# Squares built from the electrons' equations of motion: 6 electrons in 6 orbitals of chlorobenzene

Chlorobenzene (C₆H₅Cl, SMILES Clc1ccccc1, with its heavy atoms numbered from the left). Bond lengths in Å: C2–C3, C2–C7 1.39; C3–C4, C4–C5, C5–C6, C6–C7 1.38. We keep 6 electrons in 6 atom-centred combinations of RHF/6-31G orbitals, and freeze the other 52. They are 1 = p(C2), 2 = p(C3), 3 = p(C4), 4 = p(C5), 5 = p(C6), 6 = p(C7). Only the Coulomb integrals (pp|qq) are kept, and the mean field of the others is included in h. Off-diagonal elements of h that are smaller than 20 millihartree are dropped.

H = Σ h_pq E_pq + ½ Σ (pq|rs) (E_pq E_rs − δ_qr E_ps), where E_pq = a†_p↑ a_q↑ + a†_p↓ a_q↓. It is defined by these rounded integrals, in units of 10 millihartree, with h_pq = h_qp and (pq|rs) = (qp|rs) = (rs|pq). Any others are zero.
h11 = −167, h22 = −163, h33 = −162, h44 = −161, h55 = −162, h66 = −163, h12 = −14, h16 = −14, h23 = −14, h34 = −14, h45 = −14, h56 = −14
(11|11) = 64, (11|22) = 33, (11|33) = 21, (11|44) = 18, (11|55) = 21, (11|66) = 33, (22|22) = 63, (22|33) = 32, (22|44) = 20, (22|55) = 18, (22|66) = 20, (33|33) = 63, (33|44) = 32, (33|55) = 21, (33|66) = 18, (44|44) = 63, (44|55) = 32, (44|66) = 20, (55|55) = 63, (55|66) = 32, (66|66) = 63

Proved bounds are rounded outwards, and the gaps between them come from the printed numbers. Means, estimates and other approximate numbers below are rounded one at a time, so a list of them can miss its exact total in the last digit, and one that shows as zero may just be small. The bounds and gains that are used to compare choices come from unrounded coefficients, so a proof with rounded ones can differ from them. Choices that are combined are tuned again together, so their gains do not simply add.

The aim is to bound the lowest energy E of 6 electrons from below, with one pair of squares for each spin orbital. Write a1 = a_1↑, s1↓ = 2 a†_1↓ a_1↓ − 1, z1 = E_11 − 1, T12 = E_12 + E_21 and |A|² = A†A. In these terms,
H = −607 − 9 z1 − 8.5 z2 − 6.5 z3 − 7.5 z4 − 6.5 z5 − 8.5 z6 − 14 T12 − 14 T16 − 14 T23 − 14 T34 − 14 T45 − 14 T56 + 32 z1² + 31.5 z2² + 31.5 z3² + 31.5 z4² + 31.5 z5² + 31.5 z6² + 33 z1 z2 + 21 z1 z3 + 18 z1 z4 + 21 z1 z5 + 33 z1 z6 + 32 z2 z3 + 20 z2 z4 + 18 z2 z5 + 20 z2 z6 + 32 z3 z4 + 21 z3 z5 + 18 z3 z6 + 32 z4 z5 + 20 z4 z6 + 32 z5 z6

## A trial state

For an upper bound use a Gutzwiller state ψ. Start from the determinant with these molecular orbitals, given as unnormalized combinations of orbitals 1 to 6:
two electrons in each of (20, 13, 0, −7, 0, 13), (0, 14, 20, 14, 0, −7) and (0, −7, 0, 14, 20, 14)
Expand it in occupations of the original orbitals, and multiply each term by g_p for every doubly occupied p, with g = (0.65, 0.65, 0.65, 0.65, 0.65, 0.65).
Summing exactly over its determinants gives, after rounding,
⟨z⟩ ≈ (0.02, 0.01, −0.03, 0.03, −0.03, 0.01), with the variances (0.35, 0.35, 0.35, 0.35, 0.35, 0.35)
⟨T12⟩ ≈ 1.24, ⟨T16⟩ ≈ 1.24, ⟨T23⟩ ≈ 1.26, ⟨T34⟩ ≈ 1.24, ⟨T45⟩ ≈ 1.24, ⟨T56⟩ ≈ 1.26
and E ≤ −676.28.

## The squares

The commutator [a_p, H] is a sum of hops h_pq a_q, plus a_p times the potential of the other electrons. Take an operator of that form, with adjustable coefficients:
B_p = (φ_p + Δ_p s_p↓) a_p + Σ f_pq a_q, with φ_p = v_p + Σ Λ_pq z_q, and both sums over q ≠ p.
If B_p were exactly [a_p, H − μN], and removing an electron from p and adding one to it each cost a sharp energy w, measured from the chemical potential μ, then w a_p + B_p and w a_p† − B_p† would both annihilate the ground state. Scaling w and B_p together only changes the weight of their squares, so our w needn't be that energy. So let G_p be (|w a_p + B_p|² + |w a_p† − B_p†|²)/4w, plus the same with the spins exchanged. Its terms with six fermion operators cancel, and expanding gives
G_p = w/2 + ½ Σ f_pq (1 − Λ_pq/2w) T_pq + Δ_p (2 z_p² − 1) + (1 + Δ_p/w) φ_p z_p + (Σ f_pq² + Δ_p² + φ_p²)/2w ≥ 0.
We allow an f_pq only where h_pq isn't zero. Then f_pq + f_qp ≈ 2 h_pq would pay for a whole hop, though it is usually best to pay for only part. Each Δ_p takes 2 Δ_p z_p² out of the repulsion, and the constant is least when w² ≈ Σ f_pq² + Δ_p² + v_p². Whatever hopping is left over can still be bounded by filling levels, and whatever repulsion is left over can be dropped, so long as it stays positive.

## Using only each orbital's own repulsion

Begin with every Λ = 0. For charges that add up to zero, the repulsion is at least about 10.7 Σ z², so equal Δ could be at most about 5.4. Tuning all the coefficients numerically, and keeping the best of five attempts after rounding, gives
w1 = 26.5, B1 = (−0.4 + 8.8 s1↓) a1 − 17.7 a2 − 17.7 a6
w2 = 4.5, B2 = (−0.1 + 1.5 s2↓) a2 − 3 a1 − 3 a3
w3 = 27.3, B3 = (0.9 + 9.1 s3↓) a3 − 18.2 a2 − 18.2 a4
w4 = 5.3, B4 = (−0.1 + 1.8 s4↓) a4 − 3.5 a3 − 3.5 a5
w5 = 27.3, B5 = (0.9 + 9.1 s5↓) a5 − 18.2 a4 − 18.2 a6
w6 = 4.5, B6 = (−0.1 + 1.5 s6↓) a6 − 3 a1 − 3 a5

Expanded and rounded, without the terms that round to zero, these give
G1 ≈ 17.7 − 0.5 z1 − 8.9 T12 − 8.9 T16 + 17.6 z1²
G2 ≈ 3 − 0.1 z2 − 1.5 T12 − 1.5 T23 + 3 z2²
G3 ≈ 18.2 + 1.2 z3 − 9.1 T23 − 9.1 T34 + 18.2 z3²
G4 ≈ 3.5 − 0.1 z4 − 1.8 T34 − 1.8 T45 + 3.6 z4²
G5 ≈ 18.2 + 1.2 z5 − 9.1 T45 − 9.1 T56 + 18.2 z5²
G6 ≈ 3 − 0.1 z6 − 1.5 T16 − 1.5 T56 + 3 z6²

What the unrounded G leave is
H − Σ G ≈ −670.6 − 8.5 z1 − 8.4 z2 − 7.7 z3 − 7.4 z4 − 7.7 z5 − 8.4 z6 − 3.7 T12 − 3.7 T16 − 3.4 T23 − 3.2 T34 − 3.2 T45 − 3.4 T56 + 14.4 z1² + 28.5 z2² + 13.3 z3² + 27.9 z4² + 13.3 z5² + 28.5 z6² + 33 z1 z2 + 21 z1 z3 + 18 z1 z4 + 21 z1 z5 + 33 z1 z6 + 32 z2 z3 + 20 z2 z4 + 18 z2 z5 + 20 z2 z6 + 32 z3 z4 + 21 z3 z5 + 18 z3 z6 + 32 z4 z5 + 20 z4 z6 + 32 z5 z6
Exact elimination shows that its quadratic part W(z), before rounding, is nonnegative for charges that add up to zero, so we can drop the square W(z − m), with the tuned centre m = (0.02, 0.01, −0.02, 0, −0.02, 0.01), which has the same sum as z. With the unrounded coefficients, that leaves a constant of at least −623.36 and a matrix of terms in the E_pq whose eigenvalues, rounded down, are −14.75, −11.28, −11.24, −4.55, −4.44 and −1.07. Filling the lowest gives E ≥ −623.36 − 2·14.75 − 2·11.28 − 2·11.24 = −697.9.

The lower bound is at most 21.62 below the upper bound. Evaluating each nonnegative part in ψ shows where that slack lies.

| part | slack |
| --- | --- |
| G1 | 1.94 |
| G2 | 0.31 |
| G3 | 1.85 |
| G4 | 0.39 |
| G5 | 1.85 |
| G6 | 0.31 |
| the dropped square W(z − m) | 13.18 |
| the one-electron part, above its minimum | 1.81 |
| rounding of the total and of the rows above | −0.02 |

## Adding the other orbitals' charges

The Δ are limited by the patterns of charges on which W nearly vanishes, and it is smallest on about (0.0, −0.4, 1.0, 0.0, −1.0, 0.4). These squares make each charge fluctuate, but say nothing about how different charges are correlated, so the bound acts as if they fluctuated together in the cheapest way. A term Λ_pq lets G_p limit the covariance of z_p and z_q, so it should help most where the covariance that the bound assumes is furthest from that in ψ. The table has the ten pairs with the largest (pp|qq) + |h_pq|, and we try no others. The last column is the gain from allowing that pair's two Λ (computed, allowing several squares for each orbital, and not proved).

| pair | covariance that the bound assumes | in ψ | gain |
| --- | --- | --- | --- |
| 1–2 | −0.33 | −0.14 | 2.05 |
| 1–3 | 0.33 | −0.02 | 2.49 |
| 1–5 | 0.33 | −0.02 | 2.49 |
| 1–6 | −0.33 | −0.14 | 2.05 |
| 2–3 | −0.33 | −0.14 | 1.95 |
| 2–4 | 0.33 | −0.02 | 2.51 |
| 3–4 | −0.33 | −0.14 | 1.96 |
| 3–5 | 0.33 | −0.02 | 2.57 |
| 4–5 | −0.33 | −0.14 | 1.96 |
| 5–6 | −0.33 | −0.14 | 1.95 |

A pair can help with others though not alone, so we start from all those in the table, and leave out each in turn, smallest gain first, if 90% of their combined gain remains. With several squares still allowed, all the pairs in the table would together gain about 8.50, and 1–2, 1–5, 1–6, 2–4, 3–5, 4–5 and 5–6 alone give 7.65 of that. Tuning again as before, with just one G for each orbital, gives
w1 = 29.9, B1 = (−0.8 + 13.2 s1↓ + 5.3 z2 + 7.3 z5 + 13 z6) a1 − 18 a2 − 15.5 a6
w2 = 21.3, B2 = (−0.5 + 7.8 s2↓ + 4 z1 − 4.4 z4) a2 − 12.8 a1 − 14.3 a3
w3 = 20.3, B3 = (0.8 + 6.8 s3↓ + 1.1 z5) a3 − 13.7 a2 − 13.4 a4
w4 = 22.1, B4 = (−0.2 + 7.4 s4↓ − 2.1 z2 + 0.5 z5) a4 − 14.6 a3 − 14.6 a5
w5 = 30.2, B5 = (1 + 14.4 s5↓ + 2.7 z1 + 0.9 z3 + 11.1 z4 + 13.9 z6) a5 − 16.5 a4 − 15.2 a6
w6 = 27.9, B6 = (−0.6 + 11.2 s6↓ + 4 z1 + 3.1 z5) a6 − 17.1 a1 − 17.3 a5

Expanded and rounded, without the terms that round to zero, these give
G1 ≈ 14.1 − 1.2 z1 − 0.1 z2 − 0.2 z5 − 0.3 z6 − 8.2 T12 − 6.1 T16 + 26.4 z1² + 0.5 z2² + 0.9 z5² + 2.8 z6² + 7.6 z1 z2 + 10.5 z1 z5 + 18.7 z1 z6 + 1.3 z2 z5 + 2.3 z2 z6 + 3.2 z5 z6
G2 ≈ 12.9 − 0.1 z1 − 0.7 z2 + 0.1 z4 − 5.8 T12 − 7.2 T23 + 0.4 z1² + 15.6 z2² + 0.5 z4² + 5.5 z1 z2 − 0.8 z1 z4 − 6 z2 z4
G3 ≈ 13.6 + 1.1 z3 − 6.9 T23 − 6.7 T34 + 13.6 z3² + 1.5 z3 z5
G4 ≈ 14.5 − 0.3 z4 − 7.3 T34 − 7.2 T45 + 0.1 z2² + 14.8 z4² − 2.8 z2 z4 + 0.7 z4 z5
G5 ≈ 12.5 + 0.1 z1 + 0.4 z4 + 1.5 z5 + 0.5 z6 − 6.7 T45 − 5.9 T56 + 0.1 z1² + 2 z4² + 28.8 z5² + 3.2 z6² + 0.1 z1 z3 + z1 z4 + 4 z1 z5 + 1.2 z1 z6 + 0.3 z3 z4 + 1.3 z3 z5 + 0.4 z3 z6 + 16.4 z4 z5 + 5.1 z4 z6 + 20.5 z5 z6
G6 ≈ 15.6 − 0.1 z1 − 0.1 z5 − 0.8 z6 − 7.9 T16 − 8.2 T56 + 0.3 z1² + 0.2 z5² + 22.4 z6² + 0.4 z1 z5 + 5.6 z1 z6 + 4.3 z5 z6

What the unrounded G leave is
H − Σ G ≈ −690.2 − 7.8 z1 − 7.7 z2 − 7.6 z3 − 7.7 z4 − 7.8 z5 − 7.8 z6 + 4.8 z1² + 15.3 z2² + 17.9 z3² + 14.2 z4² + 1.6 z5² + 3.1 z6² + 19.9 z1 z2 + 20.9 z1 z3 + 17.8 z1 z4 + 6 z1 z5 + 7.4 z1 z6 + 32 z2 z3 + 28.8 z2 z4 + 16.8 z2 z5 + 17.7 z2 z6 + 31.7 z3 z4 + 18.2 z3 z5 + 17.6 z3 z6 + 14.9 z4 z5 + 14.9 z4 z6 + 4 z5 z6
Exact elimination shows that its quadratic part W(z), before rounding, is nonnegative for charges that add up to zero, so we can drop the square W(z − m), with the tuned centre m = (0.13, −0.16, −0.13, 0.1, 0.13, −0.07), which has the same sum as z. With the unrounded coefficients, that leaves a constant of at least −628.07 and a matrix of terms in the E_pq whose eigenvalues, rounded down, are −10.43, −10.36, −10.36, −10.36, −10.35 and −10.33. Filling the lowest gives E ≥ −628.07 − 2·10.43 − 2·10.36 − 2·10.36 = −690.37.

The lower bound is at most 14.09 below the upper bound. Evaluating each nonnegative part in ψ shows where that slack lies.

| part | slack |
| --- | --- |
| G1 | 2.80 |
| G2 | 1.91 |
| G3 | 1.36 |
| G4 | 1.72 |
| G5 | 3.18 |
| G6 | 2.13 |
| the dropped square W(z − m) | 0.87 |
| the one-electron part, above its minimum | 0.12 |

## Result

So −690.37 ≤ E ≤ −676.28 is proved for this Hamiltonian. The window is 14.09 wide (about 141 millihartree). Diagonalizing in floating point gives E ≈ −678.33, which isn't part of the proof.

# The same method for the out-of-plane π electrons of the molecule C=CC=NC#N

The molecule C₄H₄N₂ (SMILES C=CC=NC#N, with its heavy atoms numbered from the left). Bond lengths in Å: C1–C2 1.33; C3–N4 1.27; C5–N6 1.15. We keep 6 electrons in 6 atom-centred combinations of RHF/6-31G* orbitals, and freeze the other 36. They are 1 = p(C1), 2 = p(C2), 3 = p(C3), 4 = p(N4), 5 = p(C5), 6 = p(N6). Only the Coulomb integrals (pp|qq) are kept, and the mean field of the others is included in h. Off-diagonal elements of h that are smaller than 20 millihartree are dropped.

H = Σ h_pq E_pq + ½ Σ (pq|rs) (E_pq E_rs − δ_qr E_ps), where E_pq = a†_p↑ a_q↑ + a†_p↓ a_q↓. It is defined by these rounded integrals, in units of 5 millihartree, with h_pq = h_qp and (pq|rs) = (qp|rs) = (rs|pq). Any others are zero.
h11 = −255, h22 = −309, h33 = −330, h44 = −375, h55 = −336, h66 = −296, h12 = −30, h23 = −26, h24 = 4, h34 = −33, h45 = −33, h46 = 9, h56 = −41
(11|11) = 122, (11|22) = 67, (11|33) = 41, (11|44) = 29, (11|55) = 24, (11|66) = 20, (22|22) = 125, (22|33) = 63, (22|44) = 42, (22|55) = 35, (22|66) = 27, (33|33) = 127, (33|44) = 73, (33|55) = 43, (33|66) = 30, (44|44) = 149, (44|55) = 70, (44|66) = 42, (55|55) = 130, (55|66) = 77, (66|66) = 149

The aim is to bound the lowest energy E of 6 electrons from below, with one pair of squares for each spin orbital. Write a1 = a_1↑, s1↓ = 2 a†_1↓ a_1↓ − 1, z1 = E_11 − 1, T12 = E_12 + E_21 and |A|² = A†A. In these terms,
H = −1218 − 13 z1 − 12.5 z2 − 16.5 z3 − 44.5 z4 − 22 z5 − 25.5 z6 − 30 T12 − 26 T23 + 4 T24 − 33 T34 − 33 T45 + 9 T46 − 41 T56 + 61 z1² + 62.5 z2² + 63.5 z3² + 74.5 z4² + 65 z5² + 74.5 z6² + 67 z1 z2 + 41 z1 z3 + 29 z1 z4 + 24 z1 z5 + 20 z1 z6 + 63 z2 z3 + 42 z2 z4 + 35 z2 z5 + 27 z2 z6 + 73 z3 z4 + 43 z3 z5 + 30 z3 z6 + 70 z4 z5 + 42 z4 z6 + 77 z5 z6

## A trial state

For an upper bound use a Gutzwiller state ψ. Start from the determinant with these molecular orbitals, given as unnormalized combinations of orbitals 1 to 6:
two electrons in each of (−8, 1, 35, 50, 11, −5), (2, −1, −7, 3, 34, 50) and (50, 38, 14, −2, −1, 1)
Expand it in occupations of the original orbitals, and multiply each term by g_p for every doubly occupied p, with g = (0.45, 0.9, 0.65, 0.7, 0.95, 0.5).
Summing exactly over its determinants gives, after rounding,
⟨z⟩ ≈ (−0.05, −0.01, −0.19, 0.21, 0.00, 0.05), with the variances (0.29, 0.32, 0.34, 0.34, 0.35, 0.32)
⟨T12⟩ ≈ 1.73, ⟨T23⟩ ≈ 0.58, ⟨T24⟩ ≈ −0.13, ⟨T34⟩ ≈ 1.65, ⟨T45⟩ ≈ 0.64, ⟨T46⟩ ≈ −0.18, ⟨T56⟩ ≈ 1.77
and E ≤ −1373.84.

## Using only each orbital's own repulsion

Begin with every Λ = 0. For charges that add up to zero, the repulsion is at least about 23.0 Σ z², so equal Δ could be at most about 11.5. Tuning all the coefficients numerically, and keeping the best of five attempts after rounding, gives
w1 = 11.8, B1 = (1.3 + 7.2 s1↓) a1 − 9.4 a2
w2 = 63.9, B2 = (3 + 15.6 s2↓) a2 − 50.6 a1 − 35.4 a3 + 4.1 a4
w3 = 11, B3 = (1.7 + 4.4 s3↓) a3 − 6.1 a2 − 7.9 a4
w4 = 50, B4 = (−12.8 + 19.1 s4↓) a4 + 3.2 a2 − 36.1 a3 − 26.9 a5 + 5 a6
w5 = 20.1, B5 = (0.3 + 3.5 s5↓) a5 − 10.8 a4 − 16.6 a6
w6 = 45.4, B6 = (−3.3 + 25.1 s6↓) a6 + 4.6 a4 − 37.4 a5

Expanded and rounded, without the terms that round to zero, these give
G1 ≈ 4.7 + 2.1 z1 − 4.7 T12 + 14.4 z1²
G2 ≈ 48.3 + 3.7 z2 − 25.3 T12 − 17.7 T23 + 2.1 T24 + 31.2 z2²
G3 ≈ 6.6 + 2.4 z3 − 3.1 T23 − 4 T34 + 8.8 z3²
G4 ≈ 31.8 − 17.7 z4 + 1.6 T24 − 18.1 T34 − 13.5 T45 + 2.5 T46 + 38.2 z4²
G5 ≈ 16.6 + 0.4 z5 − 5.4 T45 − 8.3 T56 + 7 z5²
G6 ≈ 20.3 − 5.1 z6 + 2.3 T46 − 18.7 T56 + 50.2 z6²

What the unrounded G leave is
H − Σ G ≈ −1346.4 − 15.1 z1 − 16.2 z2 − 18.9 z3 − 26.8 z4 − 22.4 z5 − 20.4 z6 − 5.3 T23 + 0.4 T24 − 11 T34 − 14.2 T45 + 4.2 T46 − 14 T56 + 46.6 z1² + 31.3 z2² + 54.7 z3² + 36.3 z4² + 58 z5² + 24.3 z6² + 67 z1 z2 + 41 z1 z3 + 29 z1 z4 + 24 z1 z5 + 20 z1 z6 + 63 z2 z3 + 42 z2 z4 + 35 z2 z5 + 27 z2 z6 + 73 z3 z4 + 43 z3 z5 + 30 z3 z6 + 70 z4 z5 + 42 z4 z6 + 77 z5 z6
Exact elimination shows that its quadratic part W(z), before rounding, is nonnegative for charges that add up to zero, so we can drop the square W(z − m), with the tuned centre m = (−0.08, −0.03, −0.11, 0.19, −0.02, 0.05), which has the same sum as z. With the unrounded coefficients, that leaves a constant of at least −1224.45 and a matrix of terms in the E_pq whose eigenvalues, rounded down, are −40.01, −28.98, −23.04, −22.89, −13.17 and 5.31. Filling the lowest gives E ≥ −1224.45 − 2·40.01 − 2·28.98 − 2·23.04 = −1408.51.

The lower bound is at most 34.67 below the upper bound.

| part | slack |
| --- | --- |
| G1 | 0.73 |
| G2 | 3.99 |
| G3 | 1.17 |
| G4 | 3.81 |
| G5 | 0.98 |
| G6 | 2.91 |
| the dropped square W(z − m) | 15.84 |
| the one-electron part, above its minimum | 5.24 |

## Adding the other orbitals' charges

The Δ are limited by the patterns of charges on which W nearly vanishes, and it is smallest on about (−0.6, 1.0, −0.6, 0.4, −0.2, −0.1). The table has the ten pairs with the largest (pp|qq) + |h_pq|, and we try no others. The last column is the gain from allowing that pair's two Λ (computed, allowing several squares for each orbital, and not proved).

| pair | covariance that the bound assumes | in ψ | gain |
| --- | --- | --- | --- |
| 1–2 | −0.27 | −0.26 | 2.15 |
| 1–3 | 0.24 | −0.01 | 3.23 |
| 2–3 | −0.33 | −0.04 | 2.95 |
| 2–4 | 0.33 | −0.02 | 3.09 |
| 2–5 | −0.39 | 0.00 | 2.24 |
| 3–4 | −0.30 | −0.25 | 3.06 |
| 3–5 | 0.35 | −0.02 | 3.62 |
| 4–5 | −0.35 | −0.05 | 4.14 |
| 4–6 | 0.26 | −0.01 | 4.12 |
| 5–6 | −0.30 | −0.29 | 2.23 |

A pair can help with others though not alone, so we start from all those in the table, and leave out each in turn, smallest gain first, if 90% of their combined gain remains. With several squares still allowed, all the pairs in the table would together gain about 12.53, and 1–3, 2–3, 2–4, 2–5, 3–4, 3–5, 4–5 and 4–6 alone give 11.29 of that. Tuning again as before, with just one G for each orbital, gives
w1 = 19.7, B1 = (1.5 + 12 s1↓ − 2.5 z3) a1 − 15.6 a2
w2 = 56.2, B2 = (3.5 + 15.4 s2↓ + 6.9 z3 + 2.7 z4 + 1.4 z5) a2 − 44.4 a1 − 28.9 a3 + 4.6 a4
w3 = 38.6, B3 = (4.5 + 17.6 s3↓ − 9.3 z1 − 2 z2 + 10.6 z4 + 1.9 z5) a3 − 21.7 a2 − 23.8 a4
w4 = 72.9, B4 = (−19.8 + 36.6 s4↓ + 6.7 z2 + 23.2 z3 + 36.8 z5 + 29.6 z6) a4 + 5.8 a2 − 43.9 a3 − 30.1 a5 + 7.1 a6
w5 = 62.8, B5 = (0.1 + 15.6 s5↓ + 2.4 z2 + 4.8 z3 + 7.8 z4) a5 − 32.6 a4 − 50.3 a6
w6 = 24.5, B6 = (−0.7 + 14.2 s6↓ − 4.7 z4) a6 + 3.3 a4 − 19.6 a5

Expanded and rounded, without the terms that round to zero, these give
G1 ≈ 7.7 + 2.4 z1 − 0.2 z3 − 7.8 T12 + 24 z1² + 0.2 z3² − 4 z1 z3
G2 ≈ 40.1 + 4.5 z2 + 0.4 z3 + 0.2 z4 + 0.1 z5 − 22.2 T12 − 13.6 T23 + 2.2 T24 + 30.8 z2² + 0.4 z3² + 0.1 z4² + 8.8 z2 z3 + 3.4 z2 z4 + 1.8 z2 z5 + 0.3 z3 z4 + 0.2 z3 z5 + 0.1 z4 z5
G3 ≈ 19.4 − 1.1 z1 − 0.2 z2 + 6.6 z3 + 1.2 z4 + 0.2 z5 − 11.1 T23 − 10.3 T34 + 1.1 z1² + 0.1 z2² + 35.2 z3² + 1.5 z4² + 0.5 z1 z2 − 13.5 z1 z3 − 2.6 z1 z4 − 0.5 z1 z5 − 2.9 z2 z3 − 0.5 z2 z4 − 0.1 z2 z5 + 15.4 z3 z4 + 2.8 z3 z5 + 0.5 z4 z5
G4 ≈ 31.7 − 1.8 z2 − 6.3 z3 − 29.7 z4 − 10 z5 − 8 z6 + 2.8 T24 − 18.5 T34 − 11.3 T45 + 2.8 T46 + 0.3 z2² + 3.7 z3² + 73.2 z4² + 9.3 z5² + 6 z6² + 2.1 z2 z3 + 10.1 z2 z4 + 3.4 z2 z5 + 2.7 z2 z6 + 34.8 z3 z4 + 11.7 z3 z5 + 9.4 z3 z6 + 55.3 z4 z5 + 44.5 z4 z6 + 14.9 z5 z6
G5 ≈ 46.3 + 0.1 z5 − 15.3 T45 − 25.2 T56 + 0.2 z3² + 0.5 z4² + 31.2 z5² + 0.2 z2 z3 + 0.3 z2 z4 + 3 z2 z5 + 0.6 z3 z4 + 6 z3 z5 + 9.7 z4 z5
G6 ≈ 10.2 + 0.1 z4 − 1.1 z6 + 1.8 T46 − 9.8 T56 + 0.5 z4² + 28.4 z6² − 7.4 z4 z6

What the unrounded G leave is
H − Σ G ≈ −1373.5 − 14.3 z1 − 14.9 z2 − 17 z3 − 16.3 z4 − 12.4 z5 − 16.4 z6 − 1.3 T23 − T24 − 4.3 T34 − 6.5 T45 + 4.4 T46 − 6.1 T56 + 35.9 z1² + 31.3 z2² + 23.8 z3² − 1.2 z4² + 24.4 z5² + 40.1 z6² + 66.5 z1 z2 + 58.6 z1 z3 + 31.6 z1 z4 + 24.5 z1 z5 + 20 z1 z6 + 54.8 z2 z3 + 28.7 z2 z4 + 26.9 z2 z5 + 24.3 z2 z6 + 21.8 z3 z4 + 22.4 z3 z5 + 20.6 z3 z6 + 4.4 z4 z5 + 5 z4 z6 + 62.1 z5 z6
Exact elimination shows that its quadratic part W(z), before rounding, is nonnegative for charges that add up to zero, so we can drop the square W(z − m), with the tuned centre m = (0.05, −0.15, −0.13, 0.19, −0.01, 0.05), which has the same sum as z. With the unrounded coefficients, that leaves a constant of at least −1252.75 and a matrix of terms in the E_pq whose eigenvalues, rounded down, are −29.14, −22.33, −21.6, −21.59, −20.5 and −5.86. Filling the lowest gives E ≥ −1252.75 − 2·29.14 − 2·22.33 − 2·21.6 = −1398.89.

The lower bound is at most 25.05 below the upper bound.

| part | slack |
| --- | --- |
| G1 | 1.31 |
| G2 | 3.03 |
| G3 | 4.56 |
| G4 | 5.08 |
| G5 | 2.72 |
| G6 | 1.95 |
| the dropped square W(z − m) | 4.12 |
| the one-electron part, above its minimum | 2.28 |

## Result

So −1398.89 ≤ E ≤ −1373.84 is proved for this Hamiltonian. The window is 25.05 wide (about 125 millihartree). Diagonalizing in floating point gives E ≈ −1375.23, which isn't part of the proof.